A lower bound from overlapping impurity models for the cation of benzo[k]fluoranthene in the Hubbard model

The neutral parent is C₂₀H₁₂, with the SMILES C1=CC=C2C=C3C(=CC2=C1)C1=CC=CC2=C1C3=CC=C2. Its 20 carbons, numbered in that order, have one π orbital each, and the 24 bonds are 1–2–…–10, 11–12–…–20, 1–10, 4–9, 6–17, 7–11, 11–16 and 15–20. The Hamiltonian is H = −t Σ hᵢⱼ + U Σ nᵢ↑nᵢ↓, where hᵢⱼ = Σσ (c†ᵢσ cⱼσ + h.c.) hops along a bond. Here t = 1 and U = 1.5, so energies are in units of t.

We bound E₀, the lowest energy of this finite lattice model with 19 π electrons, by writing H as small impurity models plus free electrons.

Bounds are rounded outwards (lower ones down, upper ones up, after a tiny safety margin that can shift even round values). Gaps and their percentages come from the printed numbers.

The Hückel levels are −2.592, −2.229, −1.798, −1.719, −1.322, −1.297, −1, −0.894, −0.783, −0.459, 0.401, 0.579, 1, 1.145, 1.225, 1.491, 1.518, 1.959, 2.376 and 2.399, so 19 free electrons leave an open shell, with one in the orbital at −0.459. The best determinant found gives −20.983 and a matrix-product state of bond dimension 320 gives E₀ ≤ −21.641. The difference, 0.658, serves as the correlation energy.

Let P be the spin-summed density matrix of free electrons at a temperature τ. For τ = 0.5, the best of seven tried for single atoms, the chemical potential is −0.17 and the occupations, each rounded from its full value, are 1.98, 1.97, 1.93, 1.91, 1.82, 1.81, 1.68, 1.62, 1.55, 1.28, 0.48, 0.36, 0.18, 0.13, 0.12, 0.07 (×2), 0.03 and 0.01 (×2). In P, atom i is tied to just one other orbital, its bath fᵢ ∝ Σ Pᵢⱼcⱼ over j ≠ i. Since 1.5n↑n↓ = 0.75(n − 1)² + 0.75(n − 1), we take from H, for each atom, the two-orbital piece 0.75(nᵢ − 1)² − vΣσ(c†ᵢσfᵢσ + h.c.) + a(nᵢ − 1) + b(Σσ f†ᵢσfᵢσ − 1), with fᵢ normalized. What remains has no interaction, and the lowest energies of all the parts add up to a lower bound, although the fᵢ overlap. A piece's lowest energy is taken over all electron numbers. Below, fᵢ is row i of 100P, rounded and without its smallest entries, for the first of the equivalent atoms; v, a and b are tuned; and the slack is the piece's mean in the symmetry-averaged trial state less its bound.

atoms | fᵢ ∝ | v | a | b | energy ≥ | slack
1, 2 | 58c₁₀ + 56c₂ − 14c₄ − 7c₈ + 4c₆ + 3c₃ | 0.46 | 0.45 | 0.39 | −0.6201 | 0.043
3, 10 | 58c₂ + 51c₄ − 16c₁₀ − 7c₆ + 3c₁ + 3c₅ − 3c₈ | 0.41 | 0.46 | 0.32 | −0.5312 | 0.056
4, 9 | 51c₃ + 51c₅ + 46c₉ − 14c₁ − 12c₇ − 5c₁₇ | 0.61 | 0.35 | 0.28 | −0.9024 | 0.044
5, 8 | 53c₆ + 51c₄ − 14c₈ − 7c₂ − 7c₁₆ − 7c₁₈ − 5c₁₁ + 3c₃ − 3c₁₀ + 3c₁₇ + 3c₂₀ | 0.38 | 0.51 | 0.29 | −0.4883 | 0.063
6, 7 | 53c₅ + 46c₇ + 44c₁₇ − 12c₉ − 7c₃ − 7c₁₂ − 5c₁₉ + 4c₁ − 4c₁₁ − 4c₁₅ − 4c₁₆ + 3c₁₈ | 0.51 | 0.46 | 0.42 | −0.7122 | 0.056
11, 17 | 52c₁₂ + 47c₁₆ + 44c₇ − 14c₁₄ − 6c₁₈ − 5c₅ − 5c₉ − 4c₆ + 3c₈ − 3c₁₇ − 3c₂₀ | 0.52 | 0.51 | 0.45 | −0.7314 | 0.057
12, 18 | 57c₁₃ + 52c₁₁ − 14c₁₅ − 7c₆ − 7c₈ − 6c₁₇ + 4c₁₉ + 3c₇ + 3c₁₄ | 0.41 | 0.43 | 0.33 | −0.5290 | 0.051
13, 19 | 58c₁₄ + 57c₁₂ − 14c₁₆ − 7c₂₀ − 5c₇ + 4c₁₈ | 0.54 | 0.48 | 0.41 | −0.7694 | 0.034
14, 20 | 58c₁₃ + 51c₁₅ − 14c₁₁ − 7c₁₉ + 3c₈ + 3c₁₂ − 3c₁₇ + 3c₂₀ | 0.39 | 0.46 | 0.3 | −0.4964 | 0.060
15 | 51c₁₄ + 51c₂₀ + 47c₁₆ − 14c₁₂ − 14c₁₈ − 4c₆ − 4c₇ | 0.73 | 0.24 | 0.15 | −1.1341 | 0.034
16 | 47c₁₁ + 47c₁₅ + 47c₁₇ − 14c₁₃ − 14c₁₉ − 7c₅ − 7c₈ − 4c₆ − 4c₇ | 0.52 | 0.38 | 0.32 | −0.7314 | 0.052

The 20 pieces add up to at least −13.4263. H's one-body matrix less theirs has eigenvalues e = −2.375, −1.896, −1.599, −1.549, −1.175, −1.090, −0.856, −0.680, −0.674, −0.627, −0.625, −0.624, −0.622, −0.566, −0.501, −0.432, −0.343, −0.121, 0.297 and 0.368, and the remainder is Σ e(n − 1) over those orbitals, plus (U/2)(19 − 20) = −0.75. With 19 electrons Σ e(n − 1) is at least −8.725, so E₀ ≥ −0.75 − 8.725 − 13.4263 = −22.9013. The 20 pieces' slacks add up to 1.014, which is 80% of the 1.2603 between this and the upper bound.

With P unrounded, τ sets how far the baths reach. A piece can also be a bond with its baths (orthogonalized to it and each other), any one-body terms and tuned shares of U. Each bound is found and verified in about 0.4 s for atoms and 3.4 s for bonds, and gaps are shares of the correlation energy.

τ | neighbours' share of Σ Pᵢⱼ², i ≠ j | E₀ ≥ from 20 atoms | gap | E₀ ≥ from 24 bonds | gap
0.1 | 87% | −23.098 | 221% | −22.378 | 112%
0.2 | 88% | −23.085 | 219% | −22.321 | 103%
0.3 | 90% | −22.986 | 204% | −22.290 | 99%
0.5 | 95% | −22.883 | 189% | −22.291 | 99%
0.7 | 97% | −23.017 | 209% | −22.360 | 109%
1 | 99% | −23.290 | 251% | −22.462 | 125%
2 | 99.9% | −23.659 | 307% | −22.606 | 147%

Without baths, the bounds and gaps are −27.725 (925%) for atoms, −26.219 (696%) for bonds, −24.372 (415%) for triples and −23.213 (239%) for connected sets of four. At best, −22.290 ≤ E₀ ≤ −21.641. At other U, the best of those temperatures give:

U | best determinant | E₀ ≤ | τ | E₀ ≥ from atoms | gap | τ | E₀ ≥ from bonds | gap
1 | −23.227 | −23.517 | 0.3 | −24.262 | 257% | 0.3 | −23.899 | 132%
2 | −18.746 | −19.919 | 0.5 | −21.687 | 151% | 0.5 | −20.825 | 77%
4 | −11.841 | −14.551 | 1 | −18.099 | 131% | 1 | −16.212 | 61%
8 | −6.911 | −9.313 | 2 | −14.131 | 201% | 2 | −11.764 | 102%